A one-dimensional complex A₂B₂ with contact forces

The real line holds two bosons A of mass 2 and charge −1 and two bosons B of mass 1 and charge 1. H = Σpᵢ²/2mᵢ + Σgᵢⱼδ(xᵢ − xⱼ) over six pairs (ħ = 1), with the charges' products g(AA) = 1, g(AB) = −1 and g(BB) = 1. Is A₂B₂ stable, and where is the bottom E of its spectrum?

Decimal bounds, including those on the margin of stability, are rounded outwards (lower ones down, upper ones up). Percentages come from the printed bounds.

A pair of reduced mass μ has the cusp exp(−κ|x|), with κ = −μg: κ(AA) = −1 × 1 = −1, κ(AB) = 1 × 2/3 = 2/3 and κ(BB) = −1 × 1/2 = −1/2. So AB is bound at −½ × 2/3 × 1 = −1/3.

Hall–Post: the internal kinetic energy is the sum of the pairs' relative ones with weights (mᵢ + mⱼ)/6, and each weight divides that pair's energy. Dropping the AA and BB repulsion leaves E ≥ −4 × (1/3)/(1/2) = −8/3 ≥ −2.6667.

Barta: E is at least the least Hψ/ψ of any positive ψ. The product ψ of the six cusps cancels every δ, and decays in each gap at the rate a = Σκ of the pairs spanning it. With vᵢ = −∂ᵢ ln ψ/mᵢ, the four orderings up to reflection have
ordering | a | v | Hψ/ψ = −Σ½mv²
AABB | 1/3, 8/3, 5/6 | −1/6, −7/6, 11/6, 5/6 | −1/36 − 49/36 − 121/72 − 25/72 = −41/12
ABAB | 1/3, −1/6, 5/6 | −1/6, 1/2, −1/2, 5/6 | −1/36 − 1/8 − 1/4 − 25/72 = −3/4
ABBA | 1/3, −1/6, 1/3 | −1/6, 1/2, −1/2, 1/6 | −1/36 − 1/8 − 1/8 − 1/36 = −11/36
BAAB | 5/6, −1/6, 5/6 | −5/6, 1/2, −1/2, 5/6 | −25/72 − 1/4 − 1/4 − 25/72 = −43/36
The least value, in AABB, proves E ≥ −41/12 ≥ −3.4167. The rate between AB and AB is −1/6, so ψ is not normalizable and is no trial state.

The v need not be a gradient. Squaring ∂ᵢ + mᵢvᵢ proves E ≥ −max Σ½mv² whenever the separation speeds of two neighbours, before and after their exchange, add up to at least −2g: −2 for AA, 2 for AB and −2 for BB. The optimum rounds to this, with v reversed and negated in mirror images.
ordering | v | Σ½mv²
AABB | 0, −0.65, 1.15, 0.15 | 1.095
ABAB | −0.72, 0, 0.2, 1.05 | 1.10965
ABBA | −0.65, 0.5, −0.5, 0.65 | 1.095
BAAB | −0.85, 0.43, −0.43, 0.85 | 1.0923
In AABB, for instance, AA has 2 × (−0.65) = −1.3, AB has 1.8 + 0.2 = 2 with ABAB and BB has 2 × (−1) = −2. Hence E ≥ −1.10965.

For an upper bound, let the rate in a gap depend freely on the two groups that it separates: a = 0.9 for A–AB₂, 0.87 for B–A₂B, 2.2 for A₂–B₂ and 0.54 for AB–AB.
ordering | probability | v | Σ½mv² | contacts Σga
AABB | 0.1093 | −0.45, −0.65, 1.33, 0.87 | 1.888 | 0.9 − 2.2 + 0.87 = −0.43
ABAB | 0.4452 | −0.45, 0.36, −0.165, 0.87 | 0.6730 | −0.9 − 0.54 − 0.87 = −2.31
ABBA | 0.2152 | −0.45, 0.36, −0.36, 0.45 | 0.5346 | −0.9 + 0.54 − 0.9 = −1.26
BAAB | 0.2303 | −0.87, 0.165, −0.165, 0.87 | 0.8114 | −0.87 + 0.54 − 0.87 = −1.2
The unrounded entries give E ≤ −0.8151, and sums of 3, 8 and 24 such functions, with identical particles told apart and then symmetrized, give −0.8392, −0.8606 and −0.8707 (1.3 s).

Against E ≤ −0.8707, relative gaps are 206% for Hall–Post, 292% for Barta and 26% for the unrounded v, whose bound is −1.0987 (10 ms). Dropping the AA repulsion lowers that to −1.306. Dropping the BB repulsion lowers that to −1.410. Uncertified, the optimum's multipliers (and the trial state) give probability 0.299 (0.451) to ABAB, 0.251 (0.214) to BAAB and 0.120 (0.172) to ABBA, the trial state's three likeliest orderings, while ⟨δ⟩ is under 0.01 (0.19) for AA, 0.59 (0.54) for AB and 0.15 (0.22) for BB.

The same bound on the fragments gives thresholds of at least −0.6724 for B + A₂B, −2/3 for AB + AB, at least −0.5359 for A + AB₂ and 0 for A₂ + B₂. So A₂B₂ is stable, by at least 0.1983, or about 23% of |E|.